The best order of 8 unequal ions on a ring

8 classical particles move on a circle of radius 1: 3 of kind A (charge q = 1), 2 of kind B (charge q = 2) and 3 of kind C (charge q = 3). A pair at chord distance r adds qq′/r. Find the order in the ground state, and enclose its energy E₀.

Bounds, including the cost of other orders, are rounded outwards (lower ones down, upper ones up), and the closest rival's energy down and its slack up. Percentages come from the printed bounds.

Clusters first. Each pair is best off diametrically opposite, which gives AA 3 × 0.5, AB 6 × 1, AC 9 × 1.5, BB 1 × 2, BC 6 × 3, CC 3 × 4.5. So E₀ ≥ 54.5. The sum of a triple's three such pair energies has the minimum (certified as below) AAA 1.732 (×1), AAB 2.859 (×6), AAC 3.954 (×9), ABB 4.569 (×3), ABC 6.228 (×18), ACC 8.437 (×9), BBC 9.206 (×3), BCC 12.079 (×6), CCC 15.588 (×1). Each pair lies in 6 triples, and dividing the total by 6 gives E₀ ≥ 61.98. The 70 clusters of 4, divided by 15, give 67.91. The 56 clusters of 5, divided by 20, give 72.92.

In a fixed cyclic order a pair's angle θ stays between 0 and 2π, and with r = 2 sin(θ/2) its energy has a second derivative of at least (1/8)qq′. Under shifts δ with Σqδ = 0, the pairs' Taylor terms ½ × (1/8)qq′(δ − δ′)² add up to Σqδ², as Σq = 16. So trial angles with net torques G (per radian) bound their whole order by E ≥ E_trial − Σ (1/4)G²/q. Take ABBCACAC at 0, 37.5, 83.9, 137.9, 182.6, 227.2, 271.7, 316.2 degrees. For each later particle, a row gives the distance, the pair energy and the torque on that particle, each calculated from the angles.
A₁ | 0.643, 3.111006, 4.5824 | 1.337, 1.495927, 0.8322 | 1.867, 1.607257, 0.3093 | 1.999, 0.500129, −0.0057 | 1.833, 1.636906, −0.3576 | 1.393, 0.717835, −0.3697 | 0.746, 4.021579, −5.002
B₂ | 0.788, 5.076891, 5.9226 | 1.537, 3.904808, 1.6267 | 1.908, 1.048241, 0.1648 | 1.993, 3.01078, −0.1277 | 1.78, 1.123327, −0.2874 | 1.303, 4.605207, −2.6818
B₃ | 0.908, 6.608068, 6.4845 | 1.517, 1.318039, 0.5658 | 1.898, 3.160719, 0.5242 | 1.995, 1.002321, −0.0342 | 1.795, 3.342085, −0.8204
C₄ | 0.761, 3.944634, 4.7971 | 1.406, 6.403195, 3.241 | 1.84, 1.630751, 0.3478 | 2, 4.500495, 0.0334
A₅ | 0.759, 3.953026, 4.8192 | 1.403, 0.712726, 0.362 | 1.838, 1.631969, 0.3497
C₆ | 0.757, 3.961456, 4.8415 | 1.402, 6.420232, 3.2666
A₇ | 0.757, 3.961456, 4.8415
particle | G | slack
A₁ | 0.0111 | 3.1×10⁻⁵
B₂ | −0.0348 | 0.00015
B₃ | 0.0349 | 0.00015
C₄ | 0.0012 | 1.2×10⁻⁷
A₅ | −0.0089 | 2.0×10⁻⁵
C₆ | −0.009 | 6.8×10⁻⁶
A₇ | 0.0185 | 8.6×10⁻⁵
C₈ | −0.013 | 1.4×10⁻⁵
The rows' pair energies sum to 13.090639 + 18.769254 + 15.431232 + 16.479075 + 6.297721 + 10.381688 + 3.961456. The minimum for ABBCACAC is therefore in [84.41060, 84.41107].

trial for ABBCACAC | lower | upper | gap/E₀
equal spacing | 80.8 | 84.9 | 4.9%
equilibrium rounded to 5° | 82.9 | 84.6 | 2.0%
equilibrium rounded to 1° | 84.361 | 84.415 | 0.064%
equilibrium rounded to 0.1° | 84.41060 | 84.41107 | 0.00056%
Measured from the final upper bound, the cluster bounds leave 35%, 27%, 20% and 14%.

The closest rival, ABCABCAC, taken at 0, 37.7, 91.4, 135.4, 173.2, 226.9, 271.6, 316.1, has the torques 0.006, 0.016, −0.01, 0.014, −0.036, 0.053, −0.021, −0.021, so it can't go below its energy less its slack, 84.4286 − 0.0007 = 84.4279. Certifying all 38 orders (up to rotation and reflection) at their equilibria, in interval arithmetic, took 0.1 s. The table has the lowest 14 and the highest two.
rank | order | spacings, each to the nearest degree | E, at least
1 | ABBCACAC | 37, 46, 54, 45, 45, 45, 44, 44 | 84.41103
2 | ABCABCAC | 38, 54, 44, 38, 54, 45, 45, 44 | 84.4285
3 | ABCBACAC | 38, 54, 54, 38, 44, 44, 44, 44 | 84.4294
4 | ABCACBAC | 38, 54, 45, 45, 54, 38, 44, 44 | 84.4301
5 | ABCACACB | 37, 54, 45, 45, 45, 45, 54, 37 | 84.4402
6 | ABACACBC | 37, 37, 44, 44, 45, 54, 54, 44 | 84.4459
7 | AACACBBC | 29, 43, 44, 45, 54, 47, 54, 43 | 84.4626
8 | ABBACACC | 37, 46, 37, 44, 45, 45, 62, 44 | 84.4755
9 | AACBACBC | 29, 43, 54, 38, 44, 54, 54, 43 | 84.4879
10 | AACABCBC | 29, 43, 44, 38, 54, 55, 54, 43 | 84.4926
11 | ABACBACC | 37, 37, 44, 54, 38, 44, 62, 44 | 84.4933
12 | ABACABCC | 37, 37, 44, 44, 38, 54, 62, 44 | 84.4999
13 | AABCACBC | 29, 37, 53, 45, 45, 54, 54, 43 | 84.5109
14 | ABABCACC | 37, 37, 37, 54, 45, 45, 62, 44 | 84.513
37 | AAABBCCC | 28, 28, 36, 46, 54, 63, 62, 43 | 84.728
38 | AAABCCCB | 28, 28, 36, 54, 63, 63, 54, 36 | 84.780
The first equilibrium's energy is at most 84.41104. So 84.41103 ≤ E₀ ≤ 84.41104, and the ground state is ABBCACAC. Any inequivalent order costs at least 0.017 more, about 0.020% of E₀.